The mixture A₄B in a three-dimensional trap, with Coulomb forces

Four bosons A of mass 1 and one particle B of mass 6 move in ℝ³, each with p²/2m + ½mx² (ħ = ω = 1). A pair at distance r has V = 1/r for AA and V = 3/r for AB. E is the ground-state energy.

Bounds, including those on the pairs' levels, are rounded outwards (lower ones down, upper ones up). The gap and its percentage come from the printed numbers.

The total mass is 4 + 6 = 10. Post's identity makes H − 3/2 a sum of pair terms ½wp² + ½kr² + V, with k = mm′/10 and w = (m + m′)²/(10mm′). Bazley's projection certifies their levels.
pair | number | k | w | √(wk) | first order | level ≥
AA | 6 | 1/10 | 2/5 | 0.2000 | 0.3000 + 0.7979 | 0.8789
AB | 4 | 3/5 | 49/60 | 0.7000 | 1.0500 + 3.1340 | 3.2684
So E ≥ 1.5 + 6 × 0.8789 + 4 × 3.2684 = 19.8470.

The internal kinetic energy of A₄ can be reshared, since any normalized mix of pᵢ − P/N, pⱼ − P′/N′ and two species' relative momentum is conjugate to r, with P and P′ their total momenta. A share s from N bosons of total mass M gives like pairs w = 4s/M, and n unlike pairs √w = Σ√(s(N − 1)²/Mn) + √((M + M′)²/10MM′n). A gives 0.41 (was 2/5) to AA and 0.59 (was 3/5) to AB (0.29 s to optimize).
pair | w, rounded down | √(wk) | first order | level ≥
AA | 0.41 × 1 ≥ 0.41000 | 0.20248 | 0.3037 + 0.7930 | 0.8814
AB | [√(0.59 × 9/16) + √(5/48)]² ≥ 0.80790 | 0.6962 | 1.0443 + 3.1425 | 3.2647
Now E ≥ 1.5 + 6 × 0.8814 + 4 × 3.2647 = 19.8472.

From above take exp(−½Σar²), with a = 0.048 for AA and 0.25 for AB. A pair has ⟨r²⟩ = (3/2)R and ⟨1/r⟩ = 2/√(πR), where R is its resistance in a network of conductances a. Modes within A have stiffness 4 × 0.048 + 1 × 0.25 = 0.442. Energies are rounded up.
pair | R | (3/4)a(1/m + 1/m′) | (3/4)kR | ⟨V⟩ | all such pairs
AA | 2/0.442 ≈ 4.525 | 0.0720 | 0.3394 | 0.5305 | 5.6514
AB | (3/4)/0.442 + 1/1.000 ≈ 2.6968 | 0.2188 | 1.2136 | 2.0614 | 13.9752
With the centre of mass, E ≤ 21.1266.

So 19.8472 ≤ E ≤ 21.1266. The gap 1.2794 is 11% of the trial state's Σ|⟨V⟩| = 11.4, and resharing gained little. Gaussians of the unrounded widths overshoot the reshared levels by totals of 0.3388 for AA and 0.9399 for AB, leaving 0.0007 for the trial state's extra kinetic energy and rounding.

Scaling every V gives:
V for AB | A's share to AB | Post | reshared | upper
0.6/r | 0.59 | 10.647 | 10.647 | 10.746
12/r | 0.6 | 42.080 | 42.080 | 48.057